H in a harmonic wire, m = 1, odd in z: a two-sided bound from Temple's inequality, and the terms that raise the lower bound

An electron moves at distance r from a charge 1 fixed at the origin, and at distance ρ from the z axis. A harmonic trap centred on the origin has frequency 0 along z and 0.08 across. E is the lowest level with angular momentum 1 about the z axis that is odd in z. In atomic units
  H = −∇²/2 + V, with V = 2ρ²/625 − 1/r.
The task is to bound E from both sides, without a basis set. Proved bounds are rounded outwards at each step, starting from unrounded values. The window and the final percentages come from the printed energies, and a number after “at most” is rounded up.

The configurations are 0 ≤ ρ ≤ r. The lowest state is unique and has no nodes beyond those that its symmetry forces, so it is χ times a function of r and ρ, where χ = (x + iy)z. As ∇²χ = 0, ∇²(χf) = χΔf, where Δf = ∇²f + 2∇χ·∇f/χ. Then
  |∇r|² = 1, |∇ρ|² = 1, ∇r·∇ρ = ρ/r, Δr = 6/r, Δρ = 3/ρ.

Let E₁ be the next level among states of this form, or the start of their continuum if there is none. On these states (H − E)(H − E₁) ≥ 0, as no level lies between. For a trial state with mean ⟨H⟩ < E₁ and variance σ² = ⟨H²⟩ − ⟨H⟩², that gives
  ⟨H⟩ − σ²/(E₁ − ⟨H⟩) ≤ E ≤ ⟨H⟩ (Temple's inequality).
E₁ may be replaced by a proved lower bound that is still above ⟨H⟩, but not by a variational estimate, which is too high. So first bound E₁ from below.

Share the kinetic energy between K = −κ∇²/2 − 1/r and L = −η²∇²/2 + 2ρ²/625, with κ + η² = 1.
Take K first. This is hydrogen-like, with levels −1/(2κn²), and among all states with this symmetry there is one with n = 3 below those with n = 4. So its two lowest levels are at least K₀ = −1/(18κ) and K₁ = −1/(32κ).
Now take L. This is an oscillator with frequencies 0.08η across the axis and 0 along it. Motion along the axis is free, so the spectrum is continuous from its lowest point. So its two lowest levels are at least L₀ = 0.16η and L₁ = 0.16η.
By Weyl's inequality, E₁ is at least K₁ + L₀ and at least K₀ + L₁. Scan η from 0 to 0.95 in steps of 0.05. Some of the results, including the best, are:
  η | K₁ + L₀ | K₀ + L₁
  0 | −0.0313 | −0.0556
  0.3 | 0.0136 | −0.0131
  0.6 | 0.0471 | 0.0091
  0.9 | −0.0205 | −0.1484
  0.7 | 0.0507 | 0.0030
The best is η = 0.7, which proves E₁ ≥ 0.0507.

Another way is to use 1/r ≤ 1/|z|. The motions along and across the axis then separate. Along it, an odd state vanishes at z = 0, so it obeys the radial equation of a hydrogen-like s state, whose two lowest levels are −1/2 and −1/8. Across it, there is an oscillator of frequency 0.08, whose two lowest levels with this angular momentum are 0.16 and 0.32. Exciting one or the other gives at least 0.0350 or −0.1800, which proves E₁ ≥ −0.1800.

The better of these is E₁ ≥ 0.0507. Now take ψ = χP exp(−S). For any function g,
  H(χg exp(−S)) = χ(Wg + ∇S·∇g − Δg/2) exp(−S), with W = V + ΔS/2 − |∇S|²/2.
The variance is the mean square of Hψ/ψ − ⟨H⟩, the deviation of the local energy. Each round shows how much of it lies in a few regions, but chooses its term by scanning a fixed list of 16 terms for P and 3 for S, with S limited to three terms in all. A constant in a denominator is tried at two values, and the better is used. Terms are ranked by the lower bound that they give, or by ⟨H⟩ if they give none. The best term, one of the next four, the one with the lowest ⟨H⟩ and a few drawn at random are shortlisted and optimized more thoroughly, and the best of them is kept. A large variational calculation, which is no part of the proof, is done first to set the regions and the constants, to measure gains and to judge when to stop.
The tables below are only computed. Those of the shortlists use unrounded values, and leave out near-ties with the best. For each state that is kept, P is optimized again after S is rounded, and ⟨H⟩ and σ² are enclosed by quadrature with rigorous error bounds.

Start with S = 0.59r and P = 1. The local energy is
  W = 0.77/r − 0.17405 + 0.0032ρ²,
so its mean and variance follow from those of its terms, which are shown rounded:
  term | mean | covariances with the terms so far
  1/r | 0.1966667 | 0.0077356
  ρ² | 22.9819 | −1.1299, 462.15
Then ⟨H⟩ ≈ 0.0509254 and σ² ≤ 0.00376. As ⟨H⟩ is above 0.0507, this gives no lower bound yet.

Round 1. Of four regions, which may overlap, those with the most variance are:
  region | probability | share of σ² | mean deviation there
  r < 4 | 20% | 37% | 0.050
  ρ < 2 | 9% | 33% | 0.05
  ρ > 6 | 19% | 35% | 0.050
With S = αr, some shortlisted terms for P have these values of ∇S·∇g − Δg/2:
  g = ρ⁶/r⁵: −24ρ⁴/r⁵ + 30ρ⁶/r⁷ + αρ⁶/r⁶
  g = ρ²: 2αρ²/r − 4
  g = ρ²/r: −4/r + 4ρ²/r³ + αρ²/r²
With all the parameters optimized again for each shortlisted term:
  term | its coefficient | ⟨H⟩ | σ² | lower bound
  ρ⁶/r⁵ in P | −0.068 | 0.04582 | 0.00320 | −0.611
  ρ² in P | −0.0057 | 0.04283 | 0.00184 | −0.191
  ρ² in S | 0.025 | 0.03744 | 1.42×10⁻⁴ | 0.0267
  ρ²/r in P | −0.079 | 0.04118 | 0.00175 | −0.142
Keep ρ² in S. Rounded, S = 0.37r + 0.0245ρ² and P = 1.
Then ⟨H⟩ ≈ 0.03739 and σ² ≤ 1.42×10⁻⁴. Temple's correction is at most 1.42×10⁻⁴/0.0133 ≤ 0.0107, which proves 0.0266 ≤ E ≤ 0.0374.

Round 2. Of four regions, which may overlap, those with the most variance are:
  region | probability | share of σ² | mean deviation there
  r < 4 | 11% | 18% | 0.007
  r > 10 | 11% | 37% | 0.017
  ρ > 6 | 13% | 38% | 0.007
With S = αr + βρ², some shortlisted terms for P have these values of ∇S·∇g − Δg/2:
  g = ρ⁶/r⁵: −24ρ⁴/r⁵ + 30ρ⁶/r⁷ + αρ⁶/r⁶ + 12βρ⁶/r⁵ − 10βρ⁸/r⁷
  g = r³: −12r + 3αr² + 6βrρ²
With all the parameters optimized again for each shortlisted term:
  term | its coefficient | ⟨H⟩ | σ² | lower bound
  ρ²/(100 + r²) in P | 1.7 | 0.036721 | 3.03×10⁻⁵ | 0.03455
  ρ⁶/r⁵ in P | 0.016 | 0.037273 | 1.17×10⁻⁴ | 0.02856
  r³ in P | −0.00016 | 0.036844 | 7.02×10⁻⁵ | 0.03177
Keep ρ²/(100 + r²) in P. Rounded, S = 0.38r + 0.031ρ² and P = 1 + 1.8ρ²/(100 + r²).
Then ⟨H⟩ ≈ 0.036695 and σ² ≤ 3.06×10⁻⁵. Temple's correction is at most 3.06×10⁻⁵/0.0140 ≤ 0.00219, which proves 0.03450 ≤ E ≤ 0.03670.

Round 3. Of four regions, which may overlap, those with the most variance are:
  region | probability | share of σ² | mean deviation there
  r > 10 | 9% | 34% | 0.009
  ρ < 2 | 7% | 28% | −0.003
  ρ > 6 | 13% | 36% | −0.0004
With S = αr + βρ², some shortlisted terms for P have these values of ∇S·∇g − Δg/2:
  g = r²ρ²: −4r² − 11ρ² + 4αrρ² + 4βr²ρ² + 4βρ⁴
  g = ρ⁴: −12ρ² + 4αρ⁴/r + 8βρ⁴
  g = rρ⁴: −12rρ² − 7ρ⁴/r + 5αρ⁴ + 8βrρ⁴ + 2βρ⁶/r
  g = r²: −7 + 2αr + 4βρ²
With all the parameters optimized again for each shortlisted term:
  term | its coefficient | ⟨H⟩ | σ² | lower bound
  r³ in P | −0.00014 | 0.0365832 | 1.53×10⁻⁵ | 0.03550
  r²ρ² in P | −0.000020 | 0.0366441 | 2.18×10⁻⁵ | 0.03509
  r² in S | 0.0047 | 0.0365281 | 4.27×10⁻⁶ | 0.036227
  ρ⁴ in P | 0.00010 | 0.0367065 | 2.73×10⁻⁵ | 0.03475
  rρ⁴ in P | no gain (meaning under about 1% of what is left to gain)
  r² in P | −0.0027 | 0.0365739 | 1.34×10⁻⁵ | 0.035624
Keep r² in S. Rounded, S = 0.337r + 0.027ρ² + 0.0047r² and P = 1 + 1.1ρ²/(100 + r²).
Then ⟨H⟩ ≈ 0.0365275 and σ² ≤ 4.30×10⁻⁶. Temple's correction is at most 4.30×10⁻⁶/0.0141 ≤ 3.05×10⁻⁴, which proves 0.036222 ≤ E ≤ 0.036528.

Round 4. Of four regions, which may overlap, those with the most variance are:
  region | probability | share of σ² | mean deviation there
  r > 10 | 6% | 36% | −0.0010
  ρ < 2 | 8% | 10% | −0.0009
  ρ > 6 | 12% | 25% | −0.0002
With S = αr + βρ² + γr², some shortlisted terms for P have these values of ∇S·∇g − Δg/2:
  g = ρ⁶/r⁴: −24ρ⁴/r⁴ + 26ρ⁶/r⁶ + 2αρ⁶/r⁵ + 12βρ⁶/r⁴ − 8βρ⁸/r⁶ + 4γρ⁶/r⁴
  g = ρ⁴/r³: −12ρ²/r³ + 15ρ⁴/r⁵ + αρ⁴/r⁴ + 8βρ⁴/r³ − 6βρ⁶/r⁵ + 2γρ⁴/r³
  g = ρ⁶/r⁵: −24ρ⁴/r⁵ + 30ρ⁶/r⁷ + αρ⁶/r⁶ + 12βρ⁶/r⁵ − 10βρ⁸/r⁷ + 2γρ⁶/r⁵
  g = ρ²: −4 + 2αρ²/r + 4βρ² + 4γρ²
  g = ρ⁴/r: −12ρ²/r + 6ρ⁴/r³ + 3αρ⁴/r² + 8βρ⁴/r − 2βρ⁶/r³ + 6γρ⁴/r
With all the parameters optimized again for each shortlisted term:
  term | its coefficient | ⟨H⟩ | σ² | lower bound
  ρ²/(20 + r²) in P | 0.078 | 0.0365254 | 3.79×10⁻⁶ | 0.036258
  ρ⁶/r⁴ in P | 0.0014 | 0.0365142 | 1.70×10⁻⁶ | 0.036394
  ρ⁴/r³ in P | 0.0066 | 0.0365194 | 2.51×10⁻⁶ | 0.036343
  ρ⁶/r⁵ in P | 0.0044 | 0.0365202 | 2.74×10⁻⁶ | 0.036327
  ρ² in P | −0.0060 | 0.0365150 | 1.81×10⁻⁶ | 0.036388
  ρ⁴/r in P | 0.00056 | 0.0365122 | 1.32×10⁻⁶ | 0.036419
Keep ρ⁴/r in P. Rounded, S = 0.342r + 0.031ρ² + 0.004r² and P = 1 + 1.44ρ²/(100 + r²) + 0.00054ρ⁴/r.
Then ⟨H⟩ ≈ 0.03651298 and σ² ≤ 1.34×10⁻⁶. Temple's correction is at most 1.34×10⁻⁶/0.0141 ≤ 9.51×10⁻⁵, which proves 0.0364178 ≤ E ≤ 0.0365130.

Round 5. Of four regions, which may overlap, those with the most variance are:
  region | probability | share of σ² | mean deviation there
  r < 4 | 12% | 28% | −0.0005
  r > 10 | 6% | 42% | −0.0010
  ρ > 6 | 12% | 32% | −0.0003
With S = αr + βρ² + γr², some shortlisted terms for P have these values of ∇S·∇g − Δg/2:
  g = r²: −7 + 2αr + 4βρ² + 4γr²
  g = ρ⁴: −12ρ² + 4αρ⁴/r + 8βρ⁴ + 8γρ⁴
  g = r³: −12r + 3αr² + 6βrρ² + 6γr³
With all the parameters optimized again for each shortlisted term:
  term | its coefficient | ⟨H⟩ | σ² | lower bound
  ρ⁴/(10 + r)² in P | no gain
  ρ⁶/r⁴ in P | 0.00052 | 0.0365118 | 1.21×10⁻⁶ | 0.036426
  r² in P | 0.0011 | 0.0365117 | 1.15×10⁻⁶ | 0.036431
  ρ⁴ in P | −0.0000090 | 0.0365121 | 1.29×10⁻⁶ | 0.036421
  ρ² in P | −0.0068 | 0.0365102 | 8.68×10⁻⁷ | 0.036449
  r³ in P | 0.00026 | 0.0365087 | 4.91×10⁻⁷ | 0.036474
Keep r³ in P. Rounded, S = 0.329r + 0.029ρ² + 0.0073r² and P = 1 + 1.24ρ²/(100 + r²) + 0.00043ρ⁴/r + 0.00026r³.
Then ⟨H⟩ ≈ 0.03650867 and σ² ≤ 4.99×10⁻⁷. Temple's correction is at most 4.99×10⁻⁷/0.0141 ≤ 3.54×10⁻⁵, which proves 0.0364732 ≤ E ≤ 0.0365087.

Round 6. Of four regions, which may overlap, those with the most variance are:
  region | probability | share of σ² | mean deviation there
  r < 4 | 12% | 38% | −0.0001
  ρ < 2 | 8% | 29% | 0.0008
  ρ > 6 | 12% | 35% | −0.0003
With S = αr + βρ² + γr², some shortlisted terms for P have these values of ∇S·∇g − Δg/2:
  g = rρ⁴: −12rρ² − 7ρ⁴/r + 5αρ⁴ + 8βrρ⁴ + 2βρ⁶/r + 10γrρ⁴
  g = r²ρ²: −4r² − 11ρ² + 4αrρ² + 4βr²ρ² + 4βρ⁴ + 8γr²ρ²
With all the parameters optimized again for each shortlisted term:
  term | its coefficient | ⟨H⟩ | σ² | lower bound
  rρ⁴ in P | 0.00000035 | 0.03650875 | 4.83×10⁻⁷ | 0.0364747
  r²ρ² in P | −0.000013 | 0.03650825 | 3.92×10⁻⁷ | 0.0364807
  ρ⁶/r⁴ in P | 0.00017 | 0.03650865 | 4.79×10⁻⁷ | 0.0364749
  ρ²/(r(3 + r)) in P | 0.020 | 0.03650841 | 3.06×10⁻⁷ | 0.0364868
Keep ρ²/(r(3 + r)) in P, although r²ρ² in P gives a lower ⟨H⟩. Rounded, S = 0.328r + 0.029ρ² + 0.0072r² and P = 1 + 1.17ρ²/(100 + r²) + 0.00045ρ⁴/r + 0.00024r³ + 0.02ρ²/(r(3 + r)).
Then ⟨H⟩ ≈ 0.03650853 and σ² ≤ 3.14×10⁻⁷. Temple's correction is at most 3.14×10⁻⁷/0.0141 ≤ 2.23×10⁻⁵, which proves 0.0364862 ≤ E ≤ 0.0365086.

Round 7. Of four regions, which may overlap, those with the most variance are:
  region | probability | share of σ² | mean deviation there
  r > 10 | 7% | 48% | 0.0001
  ρ < 2 | 8% | 16% | 0.00046
  ρ > 6 | 12% | 46% | −0.0001
With all the parameters optimized again for each shortlisted term:
  term | its coefficient | ⟨H⟩ | σ² | lower bound
  ρ⁴/(10 + r)² in P | 0.020 | 0.03650812 | 2.37×10⁻⁷ | 0.0364914
  ρ²/(r(10 + r)) in P | no gain
  ρ²/(20 + r²) in P | no gain
  r²ρ² in P | −0.000018 | 0.03650790 | 1.48×10⁻⁷ | 0.0364975
  ρ⁶/r⁵ in P | −0.00069 | 0.03650834 | 2.90×10⁻⁷ | 0.0364879
Keep r²ρ² in P. Rounded, S = 0.331r + 0.0268ρ² + 0.0066r² and P = 1 + 0.96ρ²/(100 + r²) + 0.00027ρ⁴/r + 0.0002r³ + 0.024ρ²/(r(3 + r)) − 0.000017r²ρ².
Then ⟨H⟩ ≈ 0.03650793 and σ² ≤ 1.51×10⁻⁷. Temple's correction is at most 1.51×10⁻⁷/0.0141 ≤ 1.08×10⁻⁵, which proves 0.0364971 ≤ E ≤ 0.0365080.

Round 8. Of four regions, which may overlap, those with the most variance are:
  region | probability | share of σ² | mean deviation there
  r < 4 | 12% | 20% | −0.00003
  r > 10 | 7% | 53% | −0.0001
  ρ > 6 | 12% | 36% | −0.00003
With S = αr + βρ² + γr², some shortlisted terms for P have these values of ∇S·∇g − Δg/2:
  g = 1/(10 + r): 3/(r(10 + r)²) − α/(10 + r)² − 2βρ²/(r(10 + r)²) − 2γr/(10 + r)² − 1/(10 + r)³
With all the parameters optimized again for each shortlisted term:
  term | its coefficient | ⟨H⟩ | σ² | lower bound
  r² in P | −0.00065 | 0.03650744 | 1.12×10⁻⁷ | 0.0364996
  1/(10 + r) in P | −2.2 | 0.03650735 | 7.98×10⁻⁸ | 0.0365017
  ρ⁶/r⁵ in P | 0.00022 | 0.03650790 | 1.46×10⁻⁷ | 0.0364976
  ρ⁶/r⁴ in P | 0.00021 | 0.03650783 | 1.30×10⁻⁷ | 0.0364986
  ρ²/(r(10 + r)) in P | 0.39 | 0.03650769 | 9.43×10⁻⁸ | 0.0365010
  ρ² in P | −0.0045 | 0.03650741 | 6.72×10⁻⁸ | 0.0365027
Keep ρ² in P, although 1/(10 + r) in P gives a lower ⟨H⟩. Rounded, S = 0.332r + 0.0237ρ² + 0.0063r² and P = 1 + 1.14ρ²/(100 + r²) + 0.00015ρ⁴/r + 0.000177r³ + 0.023ρ²/(r(3 + r)) − 0.0000157r²ρ² − 0.0046ρ².
Then ⟨H⟩ ≈ 0.036507397 and σ² ≤ 6.87×10⁻⁸. Temple's correction is at most 6.87×10⁻⁸/0.0141 ≤ 4.88×10⁻⁶, which proves 0.03650251 ≤ E ≤ 0.03650740.
Only eight rounds were planned, so stop here.

The window is 4.9×10⁻⁶ wide, at most 4.0×10⁻⁵ of the binding energy below the continuum for this symmetry at 0.16. The large variational calculation gives E ≈ 0.03650712 and E₁ ≤ 0.1026 (computed). So 94% of the window lies below E, and a better bound on E₁ could cut Temple's correction by at most 79%.